Raising a lower bound with T1 and T2 operators, a few at a time: 6 electrons in 5 orbitals of thioformamide with its H4–N–C–S dihedral at 120°

Thioformamide (CH₃NS, SMILES NC=S), turned about its N–C bond so that the dihedral H4–N–C–S is 120° (from 0°). Bond lengths in Å: N–C 1.34; C–S 1.63. We keep 6 electrons in 5 localized RHF/def2-SVP orbitals, and freeze the other 26. Filled in the mean field: 1 = σ(N–C), 2 = π(C–S), 3 = p(S). Empty: 4 = π*(C–S), 5 = σ*(N–C).

Let a_p and b_p remove an up and a down electron from orbital p, and E_pq = a_p†a_q + b_p†b_q. Then H = Σ h_pq E_pq + ½ Σ (pq|rs) (E_pq E_rs − δ_qr E_ps) is defined by these rounded integrals, with h_pq = h_qp and (pq|rs) = (qp|rs) = (rs|pq). Any others are set to zero. That can drop small repulsion integrals, apart from their mean field, which we add to h. With that and the rounding, this H is only a model of the active space. Energies are in millihartree.
h11 = −2912, h22 = −2151, h33 = −2018, h44 = −2004, h55 = −1669, h12 = 5, h13 = 43, h15 = 95, h23 = 2, h24 = −93, h25 = −6, h34 = 4, h35 = −37, h45 = −2
(11|11) = 813, (11|22) = 317, (11|33) = 242, (11|44) = 433, (11|55) = 715, (22|22) = 408, (22|33) = 371, (22|44) = 390, (22|55) = 331, (33|33) = 467, (33|44) = 323, (33|55) = 255, (44|44) = 456, (44|55) = 451, (55|55) = 693
(12|12) = 8, (13|13) = 3, (14|14) = 19, (15|15) = 164, (23|23) = 18, (24|24) = 108, (25|25) = 9, (34|34) = 9, (35|35) = 8, (45|45) = 30
(11|13) = 18, (11|15) = 48, (11|24) = 117, (11|25) = 3, (11|34) = −2, (11|35) = 41, (22|13) = −7, (22|15) = −49, (22|24) = −10, (22|35) = −3, (33|13) = −6, (33|15) = −26, (33|24) = −65, (33|35) = −24, (44|13) = −3, (44|15) = −67, (44|24) = 69, (44|35) = 11, (55|13) = 12, (55|15) = 22, (55|24) = 120, (55|25) = 2, (55|34) = −2, (55|35) = 38
(12|14) = 11, (12|23) = −2, (12|25) = −8, (12|45) = −14, (13|15) = 14, (14|25) = −12, (14|45) = −19, (15|24) = −32, (15|35) = 6, (23|34) = −12, (23|45) = 4, (24|35) = 21, (25|34) = 2, (25|45) = 15

E₀ is the lowest energy of this finite-basis H for N↑ = 3 up and N↓ = 3 down electrons. Write u_p = a_p†a_p and d_p = b_p†b_p for the occupations. ⟨H⟩ is linear in the moments, the expectation values of normal-ordered products, which make up the reduced density matrices (RDMs). As H is real, we can take the state to be real, so that a product and its adjoint have the same moment. We also average every state over exchanging up and down, so that ⟨d1⟩ = ⟨u1⟩ and so on. Minimizing ⟨H⟩ over all values of the moments that meet a chosen set of necessary conditions is a semidefinite program, and gives a lower bound (the variational 2-RDM method, or bootstrap).

The N-representability conditions that we impose are:
- Sum rules: ⟨(N↑ − 3)X⟩ = ⟨(N↓ − 3)X⟩ = 0, where X is 1, a_p†a_q or b_p†b_q.
- The square O†O has ⟨O†O⟩ ≥ 0 for every real combination O of the operators in a chosen basis, so that their moment matrix ⟨A†B⟩ is positive semidefinite. It has a block for each way of changing N↑ and N↓, up to exchanging them: a†a (with b†b and 1), a†b, aa, ba, a†a†, a†b†, a and a†. Complete blocks give the P (pair), Q (hole pair) and G (particle–hole) conditions.

For a cubic operator O, the three-body terms cancel in the anticommutator {O†, O} = O†O + OO†, which we take as its square. So ⟨{O†, O}⟩ ≥ 0 is one more condition on the same moments (Erdahl). Cubic operators in the basis get blocks of their own, with entries ⟨{A†, B}⟩. The blocks are a†aa (with b†ba) and b†aa, which if complete give the T2 condition, and aaa and baa, which give T1.

This H is small enough to diagonalize, so we do that first. To make a trial state, we take the main kets of the exact lowest state, and optimize and round their amplitudes. This trial state, which we don't normalize, gives an upper bound. In its kets, pq creates the singlet pair a_p†b_q† + a_q†b_p†, and pp creates a_p†b_p†.
ψ = 1000|11 22 33⟩ − 177|11 33 44⟩ − 66|22 33 55⟩ + 33|11 24 33⟩ − 13|11 24 35⟩ − 12|12 33 45⟩ + 12|33 44 55⟩ − 10|11 22 44⟩ − 8|22 33 44⟩ + 6|11 35 44⟩ + 5|13 22 55⟩ + 5|15 24 33⟩ − 3|11 22 55⟩ − 2|11 33 55⟩ − 2|15 33 44⟩ − 2|24 33 55⟩
Its energy is U ≈ −8844.843, and its correlation energy, counted from its first ket, is 33. The orbitals hold 1.99, 1.94, 2.00, 0.06 and 0.01 electrons. By the gap we mean U minus the lower bound, and by a gain or loss a rise or fall of the lower bound. We also use E₀ to judge our progress and decide when to stop.

We start with every linear and quadratic operator in the basis. The bound is then −8846.115.

At each step we look for single operators or small groups that would rule out the current minimizer, and shortlist them, mainly by cheap estimates that use ψ. We try each candidate by solving again, and keep the one that raises the bound most per operator. Those that we show or work through are picked afterwards: the winner, and a sample that favours large gains and violations. Choices are made before rounding, and ties or very near ties are broken arbitrarily. Gains, losses and computed bounds follow from the rounded gaps, so a very small gain or loss shows as zero. Moments, matrix entries, weights and other diagnostics are each rounded from unrounded values, so they can disagree in the last digits, or show as zero when small. Numbers are computed in floating point unless they are called proved. Proved bounds are rounded outwards, and the windows between them come from the printed numbers, as do percentages. By the minimizer we mean the optimal moments, taken near their analytic centre if they aren't unique.

In tables, O combines the new operators, and perhaps some already in the basis, so that its square has a negative average at the minimizer.

Steps 1 and 2, showing only what we keep:
step | gap | add | O | ⟨{O†, O}⟩ | in ψ | gain
1 | 1.272 | b1†a5a2, b2†a5a1, b2†a4a2 | b2†a5a1 + 0.9 b2†a4a2 + 0.2 b1†a5a2 | −0.0014 | 0.00051 | 0.404
2 | 0.868 | b4†a3a1 | b2†a5a1 − 0.02 b4†a3a1 | −0.00019 | 0.00016 | 0.125

The dual solution is a certificate: it writes ⟨H⟩ as the bound plus nonnegative terms, such as weighted squares. A term's slack is its value in ψ, so the slacks add up to the gap and show where the bound, or ψ, falls short. In a tight certificate, an operator's square can therefore have a large weight only if the operator nearly annihilates ψ. A certificate's split into squares isn't unique, so squares that we quote in different places can come from different splits.

Step 3. The gap is 0.743. We try 29 candidates, and show 5.
Slack in each block or other part of the certificate, leaving out any that rounds to zero: a†a 0.34, a†b 0.08, ba 0.03, a†a† 0.08, a†b† 0.13, b†aa 0.08.
The off-diagonal moments that lower the minimizer's energy most, relative to ψ, are ⟨a1†b2†b4a5⟩ = 0.021 (0.016 in ψ; coefficient −128 in ⟨H⟩, counting every term with this moment), ⟨a1†b2†b5a4⟩ = 0.021 (0.012 in ψ; coefficient −48 in ⟨H⟩), ⟨a1†a5⟩ = 0.0001 (0.0010 in ψ; coefficient 380 in ⟨H⟩) and ⟨a1†b1†b5a5⟩ = −0.0666 (−0.0656 in ψ; coefficient 328 in ⟨H⟩).
Gains from some candidates: b2†b5a1 → 0.001; b1†a4a1 → 0.012; b1†a4a1, b4†a4a2, b5†a4a1 and b5†a5a2 → 0.133; b5†a5a4 → 0.007; b1a4a1 and b2a5a1 → 0.030.
A larger group can help where its members can't. So when progress is slow, we may also add many of a block's operators at once, and repeatedly drop those that the certificate needs least. Of the groups along the way that are small enough for one step (never over 14) and keep over 15% of the gain that the pruning starts with, we take the one that gains most per operator. Blocks that are hardly violated or lack fewer than four operators are left out. A dash means that the operators added gain too little to be worth pruning, or that pruning left no such group. In block a†aa the pruning starts from only 64 of the missing operators.
block | lowest eigenvalue if complete | missing operators | gain from all | group left by pruning | its gain | per operator
a†aa | −0.0029 | 175 | 0.715 | u1a5, b1†b5a1, d1a5, b2†b4a1, b2†b1a4 | 0.055 | 0.011
b†aa | −0.0016 | 46 | 0.658 | b1†a4a1, b3†a5a2, b4†a4a2, b5†a2a1, b5†a4a1, b5†a3a2, b5†a5a4 | 0.317 | 0.045
baa | −0.0017 | 50 | 0.640 | b4a3a1, b1a4a1, b2a5a1, b5a5a4 | 0.192 | 0.048
We keep b4a3a1, b1a4a1, b2a5a1 and b5a5a4.

Steps 4 to 10, showing only what we keep:
step | gap | add | O | ⟨{O†, O}⟩ | in ψ | gain
4 | 0.551 | b2†a3a1 | b2†a5a1 + 0.06 b2†a3a1 + 0.05 b1†a5a2 − 0.01 b4†a3a1 | −0.000090 | 0.000025 | 0.052
5 | 0.499 | b4†a5a1 | b4†a5a1 + 0.1 b2†a3a1 | −0.00021 | 0.00013 | 0.032
6 | 0.467 | b1†a2a1 | b4†a5a1 + 0.8 b1†a2a1 + 0.1 b2†a3a1 | −0.00033 | 0.00010 | 0.027
7 | 0.440 | b1†a4a1 | b1†a4a1 − 0.1 b1†a5a2 | −0.00033 | 0.00016 | 0.040
8 | 0.400 | b5†a2a1 | b1†a4a1 − b2†a4a2 − 0.2 b1†a5a2 + 0.02 b5†a2a1 | −0.00040 | 0.00017 | 0.031
9 | 0.369 | b5†a5a2 | b2†a4a2 − 0.4 b5†a5a2 + 0.1 b1†a5a2 − 0.01 b5†a2a1 | −0.00012 | 0.00015 | 0.021
10 | 0.348 | b4†a4a2 | b1†a2a1 + 0.7 b4†a4a2 | −0.00017 | 0.000050 | 0.017

Step 11. The gap is 0.331. We try 29 candidates, and show 8.
Slack by part: a†a 0.106, a†b 0.037, ba 0.013, a†a† 0.035, a†b† 0.074, b†aa 0.035, baa 0.031.
add | O | ⟨{O†, O}⟩ | in ψ | gain
b2†a5a3 | b2†a5a1 − 0.5 b2†a5a3 + 0.04 b1†a5a2 + 0.03 b2†a3a1 | −0.000062 | 0.000075 | 0.006
b3†a2a1 | b1†a2a1 − 0.7 b3†a2a1 − 0.5 b5†a5a2 + 0.4 b4†a4a2 − 0.04 b2†a3a1 | −0.000085 | 0.00020 | 0.003
b3†a4a1 | b1†a4a1 − 0.6 b2†a4a2 + 0.2 b3†a4a1 − 0.15 b1†a5a2 + 0.016 b5†a2a1 | −0.000054 | 0.00011 | 0.009
b5†a4a1 | b5†a5a2 − 0.8 b4†a4a2 − 0.2 b5†a4a1 | −0.00019 | 0.00069 | 0.011
b5†a4a1, b5†a4a3 | b5†a5a2 − 0.6 b4†a4a2 − 0.2 b5†a4a1 + 0.1 b5†a4a3 | −0.00045 | 0.00055 | 0.030
b5†a5a4 | b5†a5a4 + 0.6 b2†a4a2 | −0.00040 | 0.00037 | 0.013
b5a2a1 | b5a2a1 + 0.6 b2a5a1 | −0.00022 | 0.00028 | 0.006
b2a5a3 | b2a5a1 + 0.1 b2a5a3 − 0.08 b1a4a1 − 0.07 b4a3a1 − 0.01 b5a5a4 | −0.000036 | 0.000040 | 0.017
We keep b2a5a3, which takes three electrons from π(C–S), p(S) and σ*(N–C). Since b2a5a3 takes an electron from the nearly empty σ*(N–C), and its adjoint puts an electron into the nearly full p(S), both nearly annihilate ψ, and its square averages to only 0.0044 there. The new certificate has b2a5a3 in the square of b2a5a1 − 0.08 b1a4a1 − 0.07 b4a3a1 + 0.07 b2a5a3 + …, with weight 685.

Step 12. The gap is 0.314. We try 30 candidates, and show 9.
(a) The minimizer has ⟨a4†b5†b4a5⟩ = 0.00010 (0.00039 in ψ; coefficient 60 in ⟨H⟩) and ⟨u5d5⟩ = 0.0048 (0.0044 in ψ). For A = b5†a5a2, B = b4†a4a2, C = b5†a4a1 and D = b3†a5a4,
⟨{A†, A}⟩ = ⟨u5⟩ + ⟨u2u5⟩ − ⟨u2d5⟩ − ⟨u5d5⟩ = 0.00070
⟨{A†, B}⟩ = −⟨a4†b5†b4a5⟩ = −0.00010, ⟨{B†, B}⟩ = ⟨u4⟩ + ⟨u2u4⟩ − ⟨u2d4⟩ − ⟨u4d4⟩ = 0.00049
⟨{A†, C}⟩ = ⟨a1†a4†a5a2⟩ = 0.0045, ⟨{B†, C}⟩ = −⟨a1†b4†b5a2⟩ = −0.0033, ⟨{C†, C}⟩ = ⟨u5⟩ + ⟨u1u4⟩ − ⟨u1d5⟩ − ⟨u4d5⟩ = 0.035
⟨{A†, D}⟩ = −⟨a2†b3†b5a4⟩ = 0.014, ⟨{B†, D}⟩ = ⟨a2†b3†b4a5⟩ = −0.004, ⟨{C†, D}⟩ = ⟨a1†b3†b5a5⟩ = −0.005, ⟨{D†, D}⟩ = ⟨u3⟩ − ⟨u3d4⟩ − ⟨u3d5⟩ + ⟨u4u5⟩ = 0.96
So O = A − 0.7B − 0.2C − 0.02D has ⟨{O†, O}⟩ = −0.00057, against 0.00054 in ψ.
Adding b3†a5a4 and b5†a4a1 gains 0.040, and separately they gain 0.008 and 0.014.
(b) The minimizer has ⟨u4d5⟩ = 0.0014 (0.0008 in ψ) and ⟨u5d5⟩ = 0.0048 (0.0044 in ψ). For A = b5†a5a4 and B = b2†a4a2,
⟨{A†, A}⟩ = ⟨u5⟩ + ⟨u4u5⟩ − ⟨u4d5⟩ − ⟨u5d5⟩ = −0.00002
⟨{A†, B}⟩ = ⟨a2†b5†b2a5⟩ = −0.00042, ⟨{B†, B}⟩ = ⟨u2⟩ + ⟨u2u4⟩ − ⟨u2d2⟩ − ⟨u2d4⟩ = 0.0004
So O = A + 0.6B has ⟨{O†, O}⟩ = −0.00038, against 0.00037 in ψ.
Adding b5†a5a4 gains 0.011.
(c) The minimizer has ⟨a2†b5†b2a5⟩ = −0.00042 (−0.00012 in ψ; coefficient 18 in ⟨H⟩) and ⟨u2d5⟩ = 0.00436 (0.00457 in ψ). For A = b5a2a1 and B = b2a5a1,
⟨{A†, A}⟩ = 1 − ⟨u1⟩ − ⟨u2⟩ − ⟨u5⟩ + ⟨u1u2⟩ + ⟨u1d5⟩ + ⟨u2d5⟩ = 0.00004
⟨{A†, B}⟩ = ⟨a2†b5†b2a5⟩ = −0.00042, ⟨{B†, B}⟩ = 1 − ⟨u1⟩ − ⟨u2⟩ − ⟨u5⟩ + ⟨u1u5⟩ + ⟨u1d2⟩ + ⟨u2d5⟩ = 0.0006
So O = A + 0.6B has ⟨{O†, O}⟩ = −0.00025, against 0.00028 in ψ.
Adding b5a2a1 gains 0.006.
Gains from other candidates: b2†a5a3 → 0.006; b3†a2a1 → 0.005; b3†a5a4, b5†a4a1 and b5†a4a3 → 0.060; b4†a5a3 → 0.010; b5†a4a1 → 0.014; b5†a3a2 → 0.006.
We keep b3†a5a4 and b5†a4a1.

Step 13. The gap is 0.274. We try 29 candidates, and show 9.
Terms with most slack, taking at most one from each block: the square of a2†a4 + b2†b4 + 0.53 u5 − 1.23 + … with weight 156 has 0.05; the square of b4†a5a1 + 0.47 b5†a5a2 − 0.39 b4†a4a2 + 0.31 b2†a5a1 + … with weight 251 has 0.026; the square of a2†a4† − 0.42 a1†a5† + 0.11 a3†a4† + 0.1 a2†a3† + … with weight 249 has 0.021.
(a) The minimizer has ⟨a2†b5†b2a5⟩ = −0.00042 (−0.00012 in ψ; coefficient 18 in ⟨H⟩) and ⟨u2d5⟩ = 0.00436 (0.00457 in ψ). For A = b5a2a1 and B = b2a5a1,
⟨{A†, A}⟩ = 1 − ⟨u1⟩ − ⟨u2⟩ − ⟨u5⟩ + ⟨u1u2⟩ + ⟨u1d5⟩ + ⟨u2d5⟩ = 0.00008
⟨{A†, B}⟩ = ⟨a2†b5†b2a5⟩ = −0.00042, ⟨{B†, B}⟩ = 1 − ⟨u1⟩ − ⟨u2⟩ − ⟨u5⟩ + ⟨u1u5⟩ + ⟨u1d2⟩ + ⟨u2d5⟩ = 0.00053
So O = A + 0.6B has ⟨{O†, O}⟩ = −0.00023, against 0.00028 in ψ.
Adding b5a2a1 gains 0.006.
(b) The minimizer has ⟨u5d5⟩ = 0.00465 (0.00440 in ψ) and ⟨a1†a4†a5a2⟩ = 0.0044 (0.0039 in ψ; coefficient 72 in ⟨H⟩). For A = b5†a5a2, B = b5†a4a1, C = b5†a4a3 and D = b3†a5a4,
⟨{A†, A}⟩ = ⟨u5⟩ + ⟨u2u5⟩ − ⟨u2d5⟩ − ⟨u5d5⟩ = 0.000901
⟨{A†, B}⟩ = ⟨a1†a4†a5a2⟩ = 0.00439, ⟨{B†, B}⟩ = ⟨u5⟩ + ⟨u1u4⟩ − ⟨u1d5⟩ − ⟨u4d5⟩ = 0.0354
⟨{A†, C}⟩ = ⟨a2†a5†a4a3⟩ = −0.00264, ⟨{B†, C}⟩ = ⟨u4a1†a3⟩ − ⟨d5a1†a3⟩ = 0.0002, ⟨{C†, C}⟩ = ⟨u5⟩ + ⟨u3u4⟩ − ⟨u3d5⟩ − ⟨u4d5⟩ = 0.0314
⟨{A†, D}⟩ = −⟨a2†b3†b5a4⟩ = 0.0135, ⟨{B†, D}⟩ = ⟨a1†b3†b5a5⟩ = −0.005, ⟨{C†, D}⟩ = ⟨a3†b3†b5a5⟩ = −0.008, ⟨{D†, D}⟩ = ⟨u3⟩ − ⟨u3d4⟩ − ⟨u3d5⟩ + ⟨u4u5⟩ = 0.96
So O = A − 0.13B + 0.1C − 0.014D has ⟨{O†, O}⟩ = −0.000047, against 0.00021 in ψ.
Adding b5†a4a3 gains 0.020.
(c) The minimizer has ⟨u4d5⟩ = 0.0013 (0.0008 in ψ) and ⟨a2†b5†b2a5⟩ = −0.00042 (−0.00012 in ψ; coefficient 18 in ⟨H⟩). For A = b5†a5a4 and B = b2†a4a2,
⟨{A†, A}⟩ = ⟨u5⟩ + ⟨u4u5⟩ − ⟨u4d5⟩ − ⟨u5d5⟩ = 0.00016
⟨{A†, B}⟩ = ⟨a2†b5†b2a5⟩ = −0.00042, ⟨{B†, B}⟩ = ⟨u2⟩ + ⟨u2u4⟩ − ⟨u2d2⟩ − ⟨u2d4⟩ = 0.00036
So O = A + 0.8B has ⟨{O†, O}⟩ = −0.00028, against 0.00040 in ψ.
Adding b5†a5a4 gains 0.011.
Gains from other candidates: b1†a5a4 → 0.018; b4†a5a3 → 0.017; b5†a3a2 → 0.005; b5†a4a2 → 0.001; b3a4a1 → 0.005; b2a5a2 → 0.002.
We keep b5†a4a3, which takes two electrons from p(S) and π*(C–S) and puts one into σ*(N–C).

Step 14. The gap is 0.254. We try 29 candidates, and show 3.
The minimizer has ⟨a2†b5†b2a5⟩ = −0.00044 (−0.00012 in ψ; coefficient 18 in ⟨H⟩) and ⟨u2d5⟩ = 0.00432 (0.00457 in ψ). For A = b5a2a1 and B = b2a5a1,
⟨{A†, A}⟩ = 1 − ⟨u1⟩ − ⟨u2⟩ − ⟨u5⟩ + ⟨u1u2⟩ + ⟨u1d5⟩ + ⟨u2d5⟩ = 0.00009
⟨{A†, B}⟩ = ⟨a2†b5†b2a5⟩ = −0.00044, ⟨{B†, B}⟩ = 1 − ⟨u1⟩ − ⟨u2⟩ − ⟨u5⟩ + ⟨u1u5⟩ + ⟨u1d2⟩ + ⟨u2d5⟩ = 0.00052
So O = A + 0.6B has ⟨{O†, O}⟩ = −0.00025, against 0.00028 in ψ.
Adding b5a2a1 gains 0.007.
Other candidates:
add | O | ⟨{O†, O}⟩ | in ψ | gain
b1†a5a4 | b5†a5a2 − 0.6 b4†a4a2 − 0.15 b5†a4a1 + 0.1 b5†a4a3 + 0.02 b1†a5a4 − 0.02 b3†a5a4 | −0.00010 | 0.00019 | 0.027
b5†a5a4 | b5†a5a4 + 0.9 b2†a4a2 | −0.00025 | 0.00043 | 0.018
We keep b1†a5a4, which takes two electrons from π*(C–S) and σ*(N–C) and puts one into σ(N–C). To see why b5†a5a2 and b1†a5a4 go together, note that (b5†a5a2)†|12 33 45⟩ = (b1†a5a4)†|11 22 33⟩ and (b5†a5a2)†|15 24 33⟩ = −(b1†a5a4)†|11 22 33⟩. In ψ, |12 33 45⟩, |15 24 33⟩ and |11 22 33⟩ have amplitudes −12, 5 and 1000, so they cancel in the adjoint of b5†a5a2 + 0.017 b1†a5a4. Its square averages to 0.00064 in ψ, against 0.00092 for b5†a5a2 alone.

Step 15. The gap is 0.227. We try 30 candidates, and show 13.
(a) The minimizer has ⟨u2d5⟩ = 0.00425 (0.00457 in ψ) and ⟨a2†b5†b2a5⟩ = −0.00044 (−0.00012 in ψ; coefficient 18 in ⟨H⟩). For A = b5a2a1 and B = b2a5a1,
⟨{A†, A}⟩ = 1 − ⟨u1⟩ − ⟨u2⟩ − ⟨u5⟩ + ⟨u1u2⟩ + ⟨u1d5⟩ + ⟨u2d5⟩ = 0.00006
⟨{A†, B}⟩ = ⟨a2†b5†b2a5⟩ = −0.00044, ⟨{B†, B}⟩ = 1 − ⟨u1⟩ − ⟨u2⟩ − ⟨u5⟩ + ⟨u1u5⟩ + ⟨u1d2⟩ + ⟨u2d5⟩ = 0.0005
So O = A + 0.6B has ⟨{O†, O}⟩ = −0.00029, against 0.00028 in ψ.
Adding b5a2a1 gains 0.010.
(b) The minimizer has ⟨a2†b5†b2a5⟩ = −0.00044 (−0.00012 in ψ; coefficient 18 in ⟨H⟩) and ⟨u4d5⟩ = 0.0013 (0.0008 in ψ). For A = b5†a5a4 and B = b2†a4a2,
⟨{A†, A}⟩ = ⟨u5⟩ + ⟨u4u5⟩ − ⟨u4d5⟩ − ⟨u5d5⟩ = 0.00025
⟨{A†, B}⟩ = ⟨a2†b5†b2a5⟩ = −0.00044, ⟨{B†, B}⟩ = ⟨u2⟩ + ⟨u2u4⟩ − ⟨u2d2⟩ − ⟨u2d4⟩ = 0.00034
So O = A + 0.9B has ⟨{O†, O}⟩ = −0.00027, against 0.00043 in ψ.
Adding b5†a5a4 gains 0.016.
(c) The minimizer has ⟨a2†b5†b2a5⟩ = −0.00044 (−0.00012 in ψ; coefficient 18 in ⟨H⟩). For A = b2†b5a1 and B = a2†a5a1,
⟨{A†, A}⟩ = ⟨u2⟩ − ⟨u1d2⟩ + ⟨u1d5⟩ − ⟨u2u5⟩ = 0.00009
⟨{A†, B}⟩ = ⟨a2†b5†b2a5⟩ = −0.00044, ⟨{B†, B}⟩ = ⟨u2⟩ − ⟨u1u2⟩ + ⟨u1u5⟩ − ⟨u2u5⟩ = 0.00053
So O = A + 0.6B has ⟨{O†, O}⟩ = −0.00025, against 0.00037 in ψ.
Adding a2†a5a1 and b2†b5a1 gains 0.005, though neither helps alone.
Gains from other candidates: b1†a4a3 → 0.002; b2†a5a3 → 0.010; b3†a2a1 → 0.006; b3†a5a2 → 0.012; b3†a4a3 → 0.005; b4†a2a1 → 0.002; b4†a5a3 → 0.014; b5†a4a2 → 0.001; b3a4a1 → 0.003; b4a5a4 → 0.002.
We keep b5†a5a4, which takes two electrons from π*(C–S) and σ*(N–C) and puts one into σ*(N–C). The new certificate has b5†a5a4 in the square of b5†a5a2 − 0.93 b1†a2a1 − 0.76 b4†a5a1 − 0.33 b5†a5a4 + …, with weight 197.

Step 16. The gap is 0.211. We try 32 candidates, and show 5.
add | O | ⟨{O†, O}⟩ | in ψ | gain
b1†a3a2 | b1†a2a1 − 0.4 b2†a4a2 − 0.3 b1†a4a1 − 0.1 b1†a3a2 − 0.04 b5†a4a1 | −0.000046 | 0.000010 | 0.011
b3†a5a1, b3†a5a3 | b3†a5a1 − 0.9 b3†a5a3 − 0.6 b1†a2a1 | −0.000077 | 0.00028 | 0.002
b4†a5a3 | (no short one found with round coefficients and a sizeable violation) | – | – | 0.012
b5†a4a2 | b2†a4a2 + 0.5 b5†a4a2 + 0.07 b1†a5a2 − 0.01 b5†a2a1 | −0.00012 | 0.000054 | 0.002
b5a5a1 | b2a5a1 + 0.9 b5a5a1 − 0.1 b1a4a1 − 0.07 b4a3a1 | −0.00017 | 0.00019 | 0.002
We keep b4†a5a3, which takes two electrons from p(S) and σ*(N–C) and puts one into π*(C–S). Since b4†a5a3 takes an electron from the nearly empty σ*(N–C), and its adjoint puts an electron into the nearly full p(S), both nearly annihilate ψ, and its square averages to only 0.0043 there. The new certificate has b4†a5a3 in the square of b4†a5a1 − 0.59 b4†a4a2 + 0.25 b5†a5a2 + 0.1 b4†a5a3 + …, with weight 360.

Step 17. The gap is 0.199. We try 29 candidates, and show 5.
Slack by part: a†a 0.094, a†b 0.013, ba 0.005, a†a† 0.022, a†b† 0.034, b†aa 0.024, baa 0.007.
Terms with most slack: the square of a2†a4 + b2†b4 + 0.63 u5 − 1.4 + … with weight 155 has 0.05; the square of a1†b5 + 0.7 a4†b4 − 0.61 a2†b4 + 0.56 a5†b5 + … with weight 91 has 0.012.
add | O | ⟨{O†, O}⟩ | in ψ | gain
b1†a3a2 | (no short one found with round coefficients and a sizeable violation) | – | – | 0.009
b1†a4a2 | b2†a4a2 − 0.7 b1†a4a2 + 0.07 b1†a5a2 − 0.01 b5†a2a1 | −0.000069 | 0.000045 | 0.000
b3†a5a1 | b4†a5a1 + 0.5 b3†a5a1 + 0.07 b2†a3a1 − 0.01 b1†a5a4 | −0.000041 | 0.00010 | 0.001
b3†a4a2 | b4†a4a2 − 0.4 b3†a4a2 + 0.07 b5†a4a1 − 0.01 b1†a5a4 | −0.000045 | 0.000052 | 0.001
b5a5a1 | b2a5a1 + 0.9 b5a5a1 − 0.1 b1a4a1 − 0.07 b4a3a1 | −0.00015 | 0.00019 | 0.001
We keep b1†a3a2, which takes two electrons from π(C–S) and p(S) and puts one into σ(N–C).

Step 18. The gap is 0.190. We try 29 candidates, and show 5.
add | O | ⟨{O†, O}⟩ | in ψ | gain
b1†a5a1 | b1†a2a1 − 0.3 b1†a5a1 − 0.1 b1†a3a2 − 0.03 b5†a4a1 | −0.000032 | 0.000036 | 0.002
b2†a5a3 | b2†a5a1 + 0.7 b2†a4a2 − 0.6 b2†a5a3 + 0.3 b5†a5a4 + 0.1 b1†a5a2 + 0.03 b2†a3a1 | −0.000066 | 0.000091 | 0.007
b3†a4a2 | b4†a4a2 − 0.4 b3†a4a2 + 0.07 b5†a4a1 − 0.01 b1†a5a4 | −0.000034 | 0.000052 | 0.002
b3†a5a2 | (no short one found with round coefficients and a sizeable violation) | – | – | 0.008
b5a5a1 | b2a5a1 + 0.9 b5a5a1 − 0.1 b1a4a1 − 0.07 b4a3a1 | −0.00015 | 0.00019 | 0.002
We keep b3†a5a2, which takes two electrons from π(C–S) and σ*(N–C) and puts one into p(S).

Step 19. The gap is 0.182. We try 28 candidates, and show 5.
add | O | ⟨{O†, O}⟩ | in ψ | gain
b2†a5a3 | (no short one found with round coefficients and a sizeable violation) | – | – | 0.006
b3†a5a1 | b4†a5a1 + 0.6 b3†a5a1 + 0.07 b2†a3a1 − 0.01 b1†a5a4 | −0.000076 | 0.00012 | 0.002
b3†a4a2 | b4†a4a2 − 0.5 b3†a4a2 + 0.07 b5†a4a1 − 0.01 b1†a5a4 | −0.000073 | 0.000073 | 0.002
b5†a4a2 | b2†a4a2 + 0.4 b5†a4a2 + 0.07 b1†a5a2 − 0.01 b5†a2a1 | −0.000081 | 0.000039 | 0.002
b5a5a1 | b2a5a1 + 0.9 b5a5a1 − 0.1 b1a4a1 − 0.07 b4a3a1 | −0.00017 | 0.00019 | 0.003
We keep b2†a5a3, which takes two electrons from p(S) and σ*(N–C) and puts one into π(C–S).

Step 20. The gap is 0.176. We try 29 candidates, and show 5.
add | O | ⟨{O†, O}⟩ | in ψ | gain
b1†a5a1, b2†a4a1 | b1†a2a1 − 0.7 b1†a5a1 + 0.3 b4†a4a2 − 0.07 b2†a4a1 | −0.00016 | 0.000073 | 0.005
b3†a5a1 | b4†a5a1 + 0.5 b3†a5a1 + 0.07 b2†a3a1 − 0.01 b1†a5a4 | −0.000041 | 0.00010 | 0.002
b5†a3a2 | b5†a5a4 − 0.1 b2†a5a3 + 0.06 b3†a5a2 − 0.04 b1†a5a2 − 0.03 b5†a4a3 + 0.01 b5†a3a2 | −0.000051 | 0.000032 | 0.006
b5†a4a2 | b2†a4a2 + 0.5 b5†a4a2 + 0.07 b1†a5a2 − 0.01 b5†a2a1 | −0.00014 | 0.000054 | 0.002
b5a5a1 | b2a5a1 + b5a5a1 − 0.1 b4a3a1 − 0.1 b1a4a1 | −0.00025 | 0.00024 | 0.002
We keep b5†a3a2, which takes two electrons from π(C–S) and p(S) and puts one into σ*(N–C). Note that b5†a5a4|11 24 35⟩ = b5†a3a2|11 22 33⟩. These kets have amplitudes −13 and 1000 in ψ, so they cancel in b5†a5a4 + 0.013 b5†a3a2. Its square averages to 0.00025 in ψ, against 0.00041 for b5†a5a4 alone.

Step 21. The gap is 0.170. We try 34 candidates, and show 4.
Gains from some candidates: b2†a4a3 → 0.001; b3†a4a1 → 0.004; b5†a4a2 → 0.002; b5a5a1 → 0.002.
We again add many operators at once and prune them. In block a†aa the pruning starts from only 64 of the missing operators.
block | lowest eigenvalue if complete | missing operators | gain from all | group left by pruning | its gain | per operator
a†aa | −0.00068 | 175 | 0.142 | u1a5, a1†a5a3, u2a5, u4a5, b1†b5a1, d1a5, b2†b5a2, d2a5, b3†b1a5, d3a5, b4†b5a4, d4a5, d5a5 | 0.010 | 0.0008
b†aa | −0.00042 | 29 | 0.085 | b1†a5a1, b1†a5a3, b2†a2a1, b2†a4a1, b2†a4a3, b2†a5a4, b3†a5a1, b3†a4a2, b4†a3a2, b4†a4a3, b5†a3a1, b5†a5a1, b5†a5a3 | 0.046 | 0.0035
baa | −0.00039 | 45 | 0.089 | b1a2a1, b3a2a1, b5a2a1, b5a4a1, b5a5a2 | 0.024 | 0.0048
We keep b1a2a1, b3a2a1, b5a2a1, b5a4a1 and b5a5a2.

Step 22. The gap is 0.146. We try 34 candidates, and show 6.
Slack by part: a†a 0.070, a†b 0.008, ba 0.011, a†a† 0.012, a†b† 0.017, b†aa 0.019, baa 0.009.
Gains from some candidates: b1†a5a1 → 0.001; b2†a2a1 → 0.003; b2†a2a1 and b4†a4a1 → 0.003; b2†a4a1 → 0.004; b5†a4a2 → 0.001; b5a5a1 → 0.001.
We again add many operators at once and prune them. In block a†aa the pruning starts from only 64 of the missing operators.
block | lowest eigenvalue if complete | missing operators | gain from all | group left by pruning | its gain | per operator
a†aa | −0.00045 | 175 | 0.118 | – | – | –
b†aa | −0.00025 | 29 | 0.063 | b1†a5a1, b1†a5a3, b2†a4a1, b4†a2a1, b5†a3a1 | 0.017 | 0.0034
baa | −0.00030 | 40 | 0.065 | b2a2a1, b1a3a1, b2a3a1, b3a3a1, b5a3a1, b4a4a1, b1a5a1, b4a5a1, b5a5a1, b4a5a2, b4a4a3, b5a5a3, b2a5a4, b4a5a4 | 0.051 | 0.0036
We keep b2†a4a1, which takes two electrons from σ(N–C) and π*(C–S) and puts one into π(C–S).

Step 23. The gap is 0.142. We try 37 candidates, and show 5.
Gains from some candidates: b1†a4a3 → 0.002; b3†a4a1 → 0.002; b3†a4a3 → 0.001; b5a5a1 → 0.001; b2a5a2 → 0.001.
We again add many operators at once and prune them. In block a†aa the pruning starts from only 64 of the missing operators.
block | lowest eigenvalue if complete | missing operators | gain from all | group left by pruning | its gain | per operator
a†aa | −0.00042 | 175 | 0.114 | – | – | –
b†aa | −0.00026 | 28 | 0.059 | b1†a5a1, b1†a5a3, b2†a5a2, b2†a4a3, b4†a3a2, b4†a4a3, b5†a3a1, b5†a5a3 | 0.022 | 0.0028
baa | −0.00028 | 40 | 0.061 | b2a2a1, b1a3a1, b2a3a1, b3a3a1, b5a3a1, b4a4a1, b1a5a1, b4a5a1, b5a5a1, b4a5a2, b4a4a3, b5a5a3, b2a5a4, b4a5a4 | 0.048 | 0.0034
We keep b2a2a1, b1a3a1, b2a3a1, b3a3a1, b5a3a1, b4a4a1, b1a5a1, b4a5a1, b5a5a1, b4a5a2, b4a4a3, b5a5a3, b2a5a4 and b4a5a4.

With 46 operators added, the bound is −8844.937 and the gap is 0.094. We stop here, because little is left to gain in this way.

Gains from completing one block: a†aa → 0.066; b†aa → 0.016; aaa → 0.000; baa → 0.013.
Completing every cubic block would leave a gap of 0.028.

A cheaper search takes the candidate with the highest score per operator at each step, without trying the others. Let −v be the lowest eigenvalue that the candidate's block would have at the minimizer, and s the average in ψ of that eigenvector's square. From the same start, each score picks up to 13 operators, and stops sooner if it finds no candidate that fits. These are its picks, and the gap after each:
By the violation v: b4†a4a2 and b5†a4a1 → 1.196; b5†a5a2 → 1.174; b1†a2a1 → 1.153; b1†a5a1, b1†a4a2 and b2†a4a1 → 0.811; b1†a5a4 → 0.783; b4†a5a1 → 0.734; b3†a5a4 → 0.695; b5†a5a4 → 0.677; b2†a4a2 → 0.633; b2†a3a1 → 0.517.
By the relative violation v/(v + s): b1†a2a1 → 1.259; b4†a4a2 → 1.246; b1†a3a2 → 1.243; b5†a4a1 → 1.169; b5a5a1 → 1.150; b4†a5a1 → 1.129; b2†a3a1 → 1.111; b1†a5a4 → 0.928; b2†a4a2 → 0.874; b3†a3a2 → 0.859; b1†a4a1 → 0.853; b5†a5a2 → 0.668; b3†a2a1 → 0.641.
By their product v²/(v + s): b4†a4a2 and b5†a4a1 → 1.196; b1†a2a1 → 1.172; b5†a5a2 → 1.153; b1†a5a1, b1†a4a2 and b2†a4a1 → 0.811; b3†a3a2 → 0.798; b1†a5a4 → 0.770; b4†a5a1 → 0.724; b2†a4a2 and b5†a5a4 → 0.679; b3†a2a1 → 0.642.
The search above, which also added many operators at once and pruned them, left 0.369 after 13 operators.

The sum-of-squares certificate for the conditions that we chose, rounded to rational numbers and verified in exact arithmetic, proves E₀ ≥ −8844.938. These are some of its main squares:
weight | operator | slack
265 | a2†b2† − 0.21 a2†b4† − 0.21 a4†b2† + 0.2 a1†b5† + … | 0.002
677 | b5a5a1 − 0.21 b5a5a3 − 0.19 b4a5a2 + 0.16 b1a5a1 + … | 0.004
547 | b5†a5a4 + 0.38 b5†a5a2 + 0.29 b1†a4a1 + 0.26 b2†a5a3 + … | 0.011
525 | b5a4a1 + 0.46 b5a2a1 + 0.37 b2a5a1 − 0.1 b5a5a2 + … | 0.005
403 | b5†a5a2 − 0.43 b4†a5a1 + 0.41 b2†a4a2 + 0.16 b2†a5a1 + … | 0.005
179 | b5a5a3 + 0.93 b2a5a4 − 0.09 b4a4a1 − 0.07 b1a3a1 + … | 0.003
Note that b5a5a3|22 33 55⟩ = −b1a3a1|11 22 33⟩. These kets have amplitudes −66 and 1000 in ψ, so they cancel in b5a5a3 − 0.066 b1a3a1. Its square averages to 0.00013 in ψ, against 0.0045 for b5a5a3 alone.

With the trial state, we have proved −8844.938 ≤ E₀ ≤ −8844.843, a window of 0.095, or 0.29% of ψ's correlation energy. Our earlier diagonalization gave E₀ ≈ −8844.869, so the lower bound is off by 0.069 and the upper by 0.026.